How many s, p and d electrons does Ga¹⁶⁺ have?

Ga¹⁶⁺ (phosphorus-like gallium) has 15 electrons and a fixed nucleus, with H = Σᵢ(−½∇ᵢ² − 31/rᵢ) + W (continuum, nonrelativistic, atomic units), where W sums 1/rᵢⱼ over 105 pairs. Let n count the electrons with orbital angular momentum l. Bound ⟨n⟩ in an exact ground state, of energy E.

Bounds are rounded outwards (lower ones down, upper ones up). The gap and percentages come from the printed numbers.

The Hartree–Fock determinant [Ne] 3s² 3p³ ⁴S° gives E ≤ −1792.7. So for any number t, a lower bound L on H + tn gives, in the ground state, t⟨n⟩ ≥ L − E ≥ L + 1792.7. Smearing the 15 electrons to Gaussians of width s lowers their repulsion, and their difference from a screening charge (charges q shaped like exp(−r²/a²)) has a positive Coulomb energy. Dropping that square gives Onsager's inequality W ≥ Σᵢu(rᵢ) − D, with u(r) = maxₛ[Σq erf(r/√(a² + s²))/r − 1/(√(2π)s)] and D = ΣΣqq′/√(π(a² + a′²)). That leaves independent electrons, whose lowest levels we add up. At t = 0, (q, a) = (1.9, 0.051), (6.8, 0.16), (6.2, 0.47) gives D ≤ 386.91 (the unrounded sum of self-energies near 28.2, 115, 32.6 and cross terms near 86.8, 28.1, 95.8). At a few radii, with one term for each Gaussian and the smeared electron's self-energy last, adding the terms as rounded:

r | best s | u(r) | screened charge 31 − ru
0.02 | 0.034 | 33.8 + 46.7 + 14.8 − 11.7 = 83.6 | 29.3
0.05 | 0.041 | 27.4 + 45.1 + 14.8 − 9.7 = 77.6 | 27.1
0.1 | 0.058 | 17.7 + 40.4 + 14.6 − 6.9 = 65.8 | 24.4
0.2 | 0.094 | 9.4 + 29.7 + 13.8 − 4.2 = 48.7 | 21.3
0.5 | 0.23 | 3.79 + 13.44 + 10.21 − 1.73 = 25.71 | 18.1
1 | 0.47 | 1.89 + 6.77 + 5.99 − 0.85 = 13.80 | 17.2

Lower bounds on the filled levels of −½∇² − 31/r + u are 1s² −403.04, 2s² −70.01, 2p⁶ −65.49, 3s² −24.09, 3p³ −22.52, so E ≥ −1454.78 − 386.91 ≥ −1841.7. That gap, 49.0 or 2.7% of the upper bound's size, gets divided by t, so t can't be small, while a large t distorts the atom.

The term tn shifts every level of one l by t, so t > 0 bounds the count from below and t < 0 from above. Each time the screening is refitted and the levels are refilled. An l that the determinant leaves empty is only lowered. The table has the best t of a round series, and, if that gives information, a smaller and a larger one.

l | t | L | count
s | 20 | −1758.6 | ≥ 1.7
s | 50 | −1640.7 | ≥ 3.0
s | 100 | −1539.2 | ≥ 2.5
s | −20 | −1983.3 | ≤ 9.6
s | −50 | −2253.3 | ≤ 9.3
s | −100 | −2853.4 | ≤ 10.7
p | 20 | −1713.9 | ≥ 3.9
p | 50 | −1541.7 | ≥ 5.0
p | 100 | −1536.1 | ≥ 2.5
p | −20 | −2058.6 | ≤ 13.3
p | −50 | −2390.6 | ≤ 12.0
p | −100 | −3029.6 | ≤ 12.4
d | −20 | −1925.5 | ≤ 6.7
d | −50 | −2084.2 | ≤ 5.9
d | −100 | −2677.5 | ≤ 8.9

With the s levels lowered by 50, (q, a) = (2.2, 0.055), (7.7, 0.18), (4.7, 0.79) gives D ≤ 344.36 and, per electron, the lower bounds 1s² −456.98, 2s² −123.24, 3s² −76.10, 2p⁶ −68.84, 4s² −62.82, 5s −57.61, so H + tn ≥ −1908.93 − 344.36 ≥ −2253.3. Compared with t = 0, the filling has 2 more in 4s and 1 more in 5s, with 3 fewer in 3p. Hence the s count is ≤ (−2253.3 + 1792.7)/(−50) ≤ 9.3.

With the p levels raised by 50, (q, a) = (1.8, 0.052), (4.6, 0.17), (8.5, 0.45) gives D ≤ 320.95 and, per electron, the lower bounds 1s² −414.39, 2s² −74.86, 3s² −25.16, 2p⁶ −21.36, 3d³ −21.24, so H + tn ≥ −1220.70 − 320.95 ≥ −1541.7. Compared with t = 0, the filling has 3 more in 3d, with 3 fewer in 3p. Hence the p count is ≥ (−1541.7 + 1792.7)/50 ≥ 5.0.

With the d levels lowered by 50, (q, a) = (1.8, 0.053), (4.8, 0.18), (8.2, 0.44) gives D ≤ 319.38 and, per electron, the lower bounds 1s² −415.14, 2s² −74.87, 2p⁶ −71.45, 3d⁵ −71.22, so H + tn ≥ −1764.82 − 319.38 ≥ −2084.2. Compared with t = 0, the filling has 5 more in 3d, with 2 fewer in 3s and 3 fewer in 3p. Hence the d count is ≤ (−2084.2 + 1792.7)/(−50) ≤ 5.9.

Taking the best rows, and that each count lies between 0 and 15:

l | determinant | certified
s | 2 + 2 + 2 | 3.0 to 9.3
p | 6 + 3 | 5.0 to 12.0
d | 0 | 0.0 to 5.9

The lower bounds account for 8.0 of the 15 electrons, or 53%. The table shows a positive mean count for s and p, and leaves that open for d.